Ising model on the stacked triangular lattice, with J₁, J₂, J₃, J₃′, J₅ and J₆

The infinite stacked triangular lattice consists of the integer points (x, y, z), with metric R² = x² + xy + y² + 2z². Each site has a spin σ = ±1, and H = Σ J σᵢσⱼ, counting each pair once, with couplings labelled by symmetry class.

class | R² | example | pairs per site
1 | 1 | (0,0,0) to (1,0,0) | 3
2 | 2 | (0,0,0) to (0,0,1) | 1
3 | 3 | (0,0,0) to (1,0,1), Δz = ±1 | 6
3′ | 3 | (0,0,0) to (1,1,0), Δz = 0 | 3
5 | 5 | (0,0,0) to (1,1,1) | 6
6 | 6 | (0,0,0) to (2,0,1) | 6

Bound the ground-state energy per site, E₀, for (J₁, J₂, J₃, J₃′, J₅, J₆) = (3, −2, −1, −2, 1, 1), (5, 3, 1, −1, −1, 1), (8, 8, 2, 3, −2, −2), (6, −3, 1, 1, 1, 1) and (3, −1, 1, 1, 1, 1).

With spatial averages C = ⟨σᵢσⱼ⟩, the energy per site is E = 3J₁C₁ + J₂C₂ + 6J₃C₃ + 3J₃′C₃′ + 6J₅C₅ + 6J₆C₆. An inequality that holds in every state of a small cluster can be averaged over all the cluster's symmetry images. That makes it a linear constraint on these moments in any configuration, periodic or not. Below, a, b, c, … are the values on a cluster's sites, in order, and brackets give the classes of their pairs. Each step adds a constraint that the last optimum violates, and minimizes E again. The steps were picked from a wider search, with the final certificate known.

For (3, −2, −1, −2, 1, 1), E = 9C₁ − 2C₂ − 6C₃ − 6C₃′ + 6C₅ + 6C₆. Term by term, E ≥ −35 at the moments (C₁, C₂, C₃, C₃′, C₅, C₆) = (−1, 1, 1, 1, −1, −1).
On the right triangle a (2,0,0), b (0,1,0), c (0,0,1) [bc in class 3; ab in 3′; ac in 6], ⟨(a−b+c)²⟩ = 3 − 2C₃ − 2C₃′ + 2C₆ ≥ 1, as the sum is odd, so L₁ = 1 − C₃ − C₃′ + C₆ ≥ 0. It was −2 at the last optimum; now linear programming gives E ≥ −23 at (−1, 1, 1, 1, −1, 1).
On the equilateral triangle a (0,0,0), b (1,0,0), c (0,1,0) [all pairs in class 1], (a+b+c)² ≥ 1 gives L₂ = 1 + 3C₁ ≥ 0. It was −2; now E ≥ −17 at (−1/3, 1, 1, 1, −1, 1).
On (0,0,0), (1,1,0), (0,0,1) [ac in 2; ab in 3′; bc in 5], (b+c−a)² ≥ 1 gives L₃ = 1 − C₂ − C₃′ + C₅ ≥ 0. It was −2, but (−1/3, 1, 1, −1, −1, −1) still reaches −17.
On (0,1,0), (1,2,0), (2,0,1) [ab in 3′; ac, bc in 5], (a+b+c)² ≥ 1 gives L₄ = 1 + C₃′ + 2C₅ ≥ 0. It was −2; now E ≥ −13 at (−1/3, 1, 1, −1/3, −1/3, −1/3).
The certificate is E + 13 = 6L₁ + 3L₂ + 2L₃ + 2L₄, in which no term is negative. From above, a search of periodic cells suggests σ = −1 only where 2x − 2y + 3z ≡ 0, 1, 2 mod 6 (6-site cell). Per cell 12 of 18, 6 of 6, 12 of 36, 0 of 18, 36 of 36 and 12 of 36 pairs are antiparallel, and the moments are (−1/3, −1, 1/3, 1, −1, 1/3), so E₀ = −13.
Relative to the ordering energy (a uniformly random configuration’s energy minus this one’s), 13, the gap went 169%, 77%, 31%, 31%, 0, and dropping one constraint reopens it to 92% (L₁), 46% (L₂), 31% (L₃) or 31% (L₄). The simpler choice of σ = −1 only where y + z ≡ 0 mod 2 (2-site cell) has moments (−1/3, −1, 1/3, −1/3, 1/3, −1), so the certificate's nonzero terms are L₃ = 8/3 and L₄ = 4/3, and it lies 2·(8/3) + 2·(4/3) = 8 above the lower bound.

For (5, 3, 1, −1, −1, 1), E = 15C₁ + 3C₂ + 6C₃ − 3C₃′ − 6C₅ + 6C₆. With L₁ to L₄, E ≥ −29 at (−1/3, −1, −1, 1, 1, −1).
On (0,0,0), (1,0,0), (2,0,1) [ab in 1; bc in 3; ac in 6], (a+b+c)² ≥ 1 gives L₅ = 1 + C₁ + C₃ + C₆ ≥ 0. It was −4/3; now E ≥ −21 at (−1/3, −1, −1, 1, 1, 1/3).
On the sites of L₃, (a−b+c)² ≥ 1 gives L₆ = 1 + C₂ − C₃′ − C₅ ≥ 0. It was −2; now E ≥ −15 at (−1/3, −1, −1, −1, 1, 1/3).
The certificate is E + 15 = 3L₂ + 6L₅ + 3L₆ + 3(1 − C₅). Take σ = −1 only where x − y ≡ 0 mod 3 (3-site cell). Per cell 6 of 9, 0 of 3, 12 of 18, 0 of 9, 0 of 18 and 12 of 18 pairs are antiparallel, and the moments are (−1/3, 1, −1/3, 1, 1, −1/3), so E₀ = −15.
Relative to the ordering energy, 15, the gap went 93%, 40%, 0, and dropping one constraint reopens it to 40% (L₂), 53% (L₅) or 40% (L₆). The simpler choice of σ = −1 only where y + z ≡ 0 mod 2 (2-site cell) has moments (−1/3, −1, 1/3, −1/3, 1/3, −1), so the certificate's nonzero term is 1 − C₅ = 2/3, and it lies 3·(2/3) = 2 above the lower bound.

For (8, 8, 2, 3, −2, −2), E = 24C₁ + 8C₂ + 12C₃ + 9C₃′ − 12C₅ − 12C₆. With L₁ to L₆, E ≥ −61 at (−1/3, −1, −1, −1, 1, 1).
On (0,0,0), (0,1,0), (2,0,1) [ab in 1; bc in 5; ac in 6], (a+b−c)² ≥ 1 gives L₇ = 1 + C₁ − C₅ − C₆ ≥ 0. It was −4/3; now E ≥ −45 at (−1/3, −1, −1, −1, 1/3, 1/3).
On (0,0,0), (1,0,0), (0,0,1) [ab in 1; ac in 2; bc in 3], (a+b+c)² ≥ 1 gives L₈ = 1 + C₁ + C₂ + C₃ ≥ 0. It was −4/3; now E ≥ −103/3 at (−1/3, 1/3, −1, −1, 1/3, 1/3).
On (2,0,0), (0,1,0), (1,2,0) [all pairs in class 3′], (a+b+c)² ≥ 1 gives L₉ = 1 + 3C₃′ ≥ 0. It was −2; now E ≥ −85/3 at (−1/3, 1/3, −1, −1/3, 1/3, 1/3).
On (0,0,0), (0,1,0), (1,0,1) [ab in 1; ac, bc in 3], (a+b+c)² ≥ 1 gives L₁₀ = 1 + C₁ + 2C₃ ≥ 0. It was −4/3; now E ≥ −77/3 at (−1/3, −1/3, −1/3, −1/3, 1, −1/3).
On the sites of L₄, (a+b−c)² ≥ 1 gives L₁₁ = 1 + C₃′ − 2C₅ ≥ 0. It was −4/3, but (−1/3, −1/3, −1/3, −1/3, 1/3, 1/3) still reaches −77/3.
On a (1,−1,0), b (0,0,0), c (0,1,0), d (2,0,1), e (1,1,1) [ab, bc, de in 1; ce in 3; ac in 3′; ad, be, cd in 5; ae, bd in 6], ⟨(a+b+c−d−e)²⟩ = 5 + 6C₁ − 2C₃ + 2C₃′ − 6C₅ − 4C₆ ≥ 1, so L₁₂ = 2 + 3C₁ − C₃ + C₃′ − 3C₅ − 2C₆ ≥ 0. It was −2/3, but (−1/3, −1/3, −1/3, −1/3, −1/3, 1) still reaches −77/3.
On the tetrahedron a (0,0,0), b (0,0,1), c (0,2,0), d (2,0,1) [ab in 2; bc, cd, da in 6], one of a ≠ b, b = c, c = d, d = a must fail. Their failure rates obey (1 + C₂)/2 + 3(1 − C₆)/2 ≥ 1, or L₁₃ = 2 + C₂ − 3C₆ ≥ 0. It was −4/3; now E ≥ −215/9 at (−1/3, −1/3, −1/3, −1/3, −1/27, 5/9).
On a (0,0,0), b (1,0,0), c (0,1,0), d (1,1,0), e (0,0,1), f (1,0,1), g (0,1,1) [ab, ac, bc, bd, cd, ef, eg, fg in 1; ae, bf, cg in 2; af, ag, be, bg, ce, cf, df, dg in 3; ad in 3′; de in 5], ⟨(a+b+c+d+e+f+g)²⟩ = 7 + 16C₁ + 6C₂ + 16C₃ + 2C₃′ + 2C₅ ≥ 1, so L₁₄ = 3 + 8C₁ + 3C₂ + 8C₃ + C₃′ + C₅ ≥ 0. It was −100/27; now E ≥ −19 at (0, −1, 0, −1/3, 1/3, 1/3).
The certificate is E + 19 = (9/16)L₉ + (39/16)L₁₁ + 3L₁₂ + 2L₁₃ + (15/8)L₁₄ + (3/8)(1 + C₂). Take σ = −1 only where 3x + y + 4z ≡ 0, 1, 3, 6 mod 8 (8-site cell). Per cell 12 of 24, 8 of 8, 24 of 48, 16 of 24, 16 of 48 and 16 of 48 pairs are antiparallel, which matches the optimum, so E₀ = −19.
Relative to the ordering energy, 19, the gap went 221%, 137%, 81%, 49%, 35%, 35%, 35%, 26%, 0, and dropping one constraint reopens it to 5.9% (L₉), 13% (L₁₁), 21% (L₁₂), 21% (L₁₃) or 26% (L₁₄). As C₁ = (5/192)L₉ − (23/64)L₁₁ + (1/4)L₁₂ − (1/6)L₁₃ + (1/32)L₁₄ + (7/96)(1 + C₂), any configuration within ε of E₀ has −(23/156)ε ≤ C₁ ≤ (7/36)ε.

For (6, −3, 1, 1, 1, 1), E = 18C₁ − 3C₂ + 6C₃ + 3C₃′ + 6C₅ + 6C₆. With L₁ to L₁₄, E ≥ −16 at (−1/3, 1, −1/3, −1/3, −1/3, −1/3).
On a (1,0,0), b (0,1,0), c (1,1,0), d (0,2,0), e (2,0,1), f (2,1,1), g (1,2,1), add these lines, whose means follow the arrows:
  ab + ac + bc + bd + cd + ef + fg → 7C₁
  ae + ce + cf + cg + dg → 5C₃
  ad + eg → 2C₃′
  af + be + bg + df → 4C₅
  ag + bf + de → 3C₆
Over 2⁷ states the least sum is −3, so L₁₅ = 3 + 7C₁ + 5C₃ + 2C₃′ + 4C₅ + 3C₆ ≥ 0. It was −4; now E ≥ −12 at (−1/3, 1, 1/3, −1/3, 1/3, −1).
On the sites of L₈, (a+b−c)² ≥ 1 gives L₁₆ = 1 + C₁ − C₂ − C₃ ≥ 0. It was −2/3; now E ≥ −10 at (−1/3, 1, −1/3, 0, 1/2, −1/3).
The certificate is E + 10 = L₂ + (3/2)L₅ + (3/2)L₁₅ + 3L₁₆. Take σ = −1 only where x − y ≡ 0, 1 mod 4 (4-site cell). Per cell 8 of 12, 0 of 4, 16 of 24, 4 of 12, 8 of 24 and 16 of 24 pairs are antiparallel, and the moments are (−1/3, 1, −1/3, 1/3, 1/3, −1/3), so E₀ = −10.
Relative to the ordering energy, 10, the gap went 60%, 20%, 0, and dropping one constraint reopens it to 10% (L₂), 8.6% (L₅), 60% (L₁₅) or 20% (L₁₆). The simpler choice of σ = −1 only where y ≡ 0 mod 2 (2-site cell) has moments (−1/3, 1, −1/3, −1/3, −1/3, 1), so the certificate's nonzero term is L₅ = 4/3, and it lies (3/2)·(4/3) = 2 above the lower bound.

For (3, −1, 1, 1, 1, 1), E = 9C₁ − C₂ + 6C₃ + 3C₃′ + 6C₅ + 6C₆. With L₁ to L₁₆, E ≥ −15/2 at (1/6, 1, 1/6, −1/3, −1/3, −1).
On the sites of L₁₃, one of a = b, b ≠ c, c ≠ d, d ≠ a must fail. Their failure rates obey (1 − C₂)/2 + 3(1 + C₆)/2 ≥ 1, or L₁₇ = 2 − C₂ + 3C₆ ≥ 0. It was −2; now E ≥ −6 at (−1/3, 0, 2/3, −1/3, −1/3, −2/3).
The certificate is E + 6 = (1/2)L₄ + (5/4)L₁₅ + (1/4)L₁₆ + (3/4)L₁₇. Take σ = −1 only where 2x − y ≡ 0, 1, 2, 3 mod 8 (8-site cell). Per cell 12 of 24, 0 of 8, 24 of 48, 16 of 24, 32 of 48 and 32 of 48 pairs are antiparallel, and the moments are (0, 1, 0, −1/3, −1/3, −1/3), so E₀ = −6.
Relative to the ordering energy, 6, the gap went 25%, 0, and dropping one constraint reopens it to 11% (L₄), 83% (L₁₅), 3.3% (L₁₆) or 25% (L₁₇). The simpler choice of σ = −1 only where y + z ≡ 0 mod 2 (2-site cell) has moments (−1/3, −1, 1/3, −1/3, 1/3, −1), so the certificate's nonzero terms are L₄ = 4/3 and L₁₆ = 4/3, and it lies (1/2)·(4/3) + (1/4)·(4/3) = 1 above the lower bound.

The searches whose results were kept took 2 s.